A donor at the edge of a square quantum well

An electron between hard walls at z = 0 and 0.75 has H = ½p² − 1/r, with r measured from z = 0 on the axis, in effective atomic units. In the continuum, enclose E, the lowest level with L_z = 0, measured from (8/9)π².

Bounds are rounded outwards (lower ones down, upper ones up), with the costs Δ rounded down, and θ and the lowest K up. Percentages come from the printed bounds, and the one after “at most” is rounded up.

With ρ the distance in the plane, 1/r ≤ 1/ρ gives the two-dimensional level n = 1/2, E ≥ −2.

Subband n is sin(nπz/0.75). The next six subbands, 2, 3, 4, 5, 6 and 7, cost 3, 8, 15, 24, 35 and 48 times (8/9)π² more than the lowest, or at least Δ = 26.3, 70.1, 131, 210, 307 and 421. Hydrogen's ground state gives ⟨1/r⟩ ≤ √(2⟨K⟩) for the whole kinetic energy K. The ratio of that bound to K's excess over the threshold falls as K grows. So in the higher subbands it is greatest at their lowest K, about 35.1, where it's √70.2/26.3 ≤ θ = 0.32. So 0.68Δ is left after the attraction. Let V(ρ) be the elements of 1/r from the lowest subband, with V₁ the diagonal one. Keeping that subband alone, the planar well of depth V₁ bounds E from above. Completing a square with each higher subband's remaining cost gives the deeper well W = V₁ + ΣV²/(0.68Δ), which bounds it from below. The table shows three of the V. Its W sums five, unrounded, and charges the rest of the variance to the sixth Δ.
ρ | 1/ρ | V₁ | V to 2 | V to 3 | V to 4 | variance of 1/r | W | 0.52/ρ + 0.563
0.03 | 33.3 | 3.20 | 1.5 | 0.80 | 0.58 | 3.6 | 3.34 | 17.9
0.05 | 20.0 | 3.13 | 1.4 | 0.70 | 0.47 | 2.8 | 3.25 | 11.0
0.08 | 12.5 | 3.02 | 1.2 | 0.55 | 0.34 | 2.0 | 3.11 | 7.06
0.1 | 10.0 | 2.93 | 1.1 | 0.46 | 0.27 | 1.6 | 3.01 | 5.76
0.2 | 5.00 | 2.51 | 0.71 | 0.18 | 0.078 | 0.54 | 2.54 | 3.16
0.4 | 2.50 | 1.84 | 0.29 | 0.014 | 0.011 | 0.084 | 1.84 | 1.86
0.6 | 1.67 | 1.41 | 0.13 | −0.0071 | 0.0049 | 0.018 | 1.41 | 1.43
1 | 1.00 | 0.932 | 0.040 | −0.0055 | 0.0021 | 0.0016 | 0.932 | 1.08
2 | 0.500 | 0.490 | 0.0059 | −0.0011 | 4.2e-4 | 3.7e-5 | 0.490 | 0.823
3 | 0.333 | 0.330 | 0.0018 | −3.7e-4 | 1.4e-4 | 3.5e-6 | 0.330 | 0.736
The last column is proved to exceed W, so E ≥ −0.563 − 0.52²/(2·0.5²) ≥ −1.104. The mean squared separation along z is 0.5625·(1/3 − 0.5/π²) ≈ 0.159, so far out V₁ ≈ 1/ρ − 0.0795/ρ³.

Fine staircases put V₁'s level between −0.78042 and −0.77813, so E ≤ −0.77813. All the V² add up to the variance of 1/r in the lowest subband, so W's sum can stop after a few terms, with the remainder charged to the next Δ:
terms | next Δ | lower | gap/binding | seconds
0 | 26.3 | −0.78541 | 0.94% | 0.7
1 | 70.1 | −0.78495 | 0.88% | 0.7
2 | 131 | −0.78490 | 0.87% | 0.7
3 | 210 | −0.78489 | 0.87% | 0.7
5 | 421 | −0.78488 | 0.87% | 0.7
So one subband misses at most 0.87% of the binding energy, which is taken at the upper bound. The staircases' own error is 34% of the last gap.

The one-subband state has ⟨ρ⟩ ≈ 1.02 and ⟨V₁⟩ ≈ 1.18, and ⟨V²⟩/Δ is 0.075/26.3 ≈ 0.0029 for 2, 0.0078/70.1 ≈ 1.1e-4 for 3, 0.0028/131 ≈ 2.1e-5 for 4, 9.8e-4/210 ≈ 4.7e-6 for 5 and 5.0e-4/307 ≈ 1.6e-6 for 6 (uncertified).

Moving the donor (at the centre only odd n couple):
its z | θ | lower | upper | gap/binding
0.375 | 0.18 | −1.3022 | −1.2824 | 1.5%
9/32 | 0.32 | −1.2507 | −1.2150 | 2.9%
0.1875 | 0.32 | −1.0963 | −1.0602 | 3.4%
0.09375 | 0.32 | −0.9178 | −0.9008 | 1.9%
0 | 0.32 | −0.78488 | −0.77813 | 0.87%
−0.1875 | 0.32 | −0.62383 | −0.62125 | 0.42%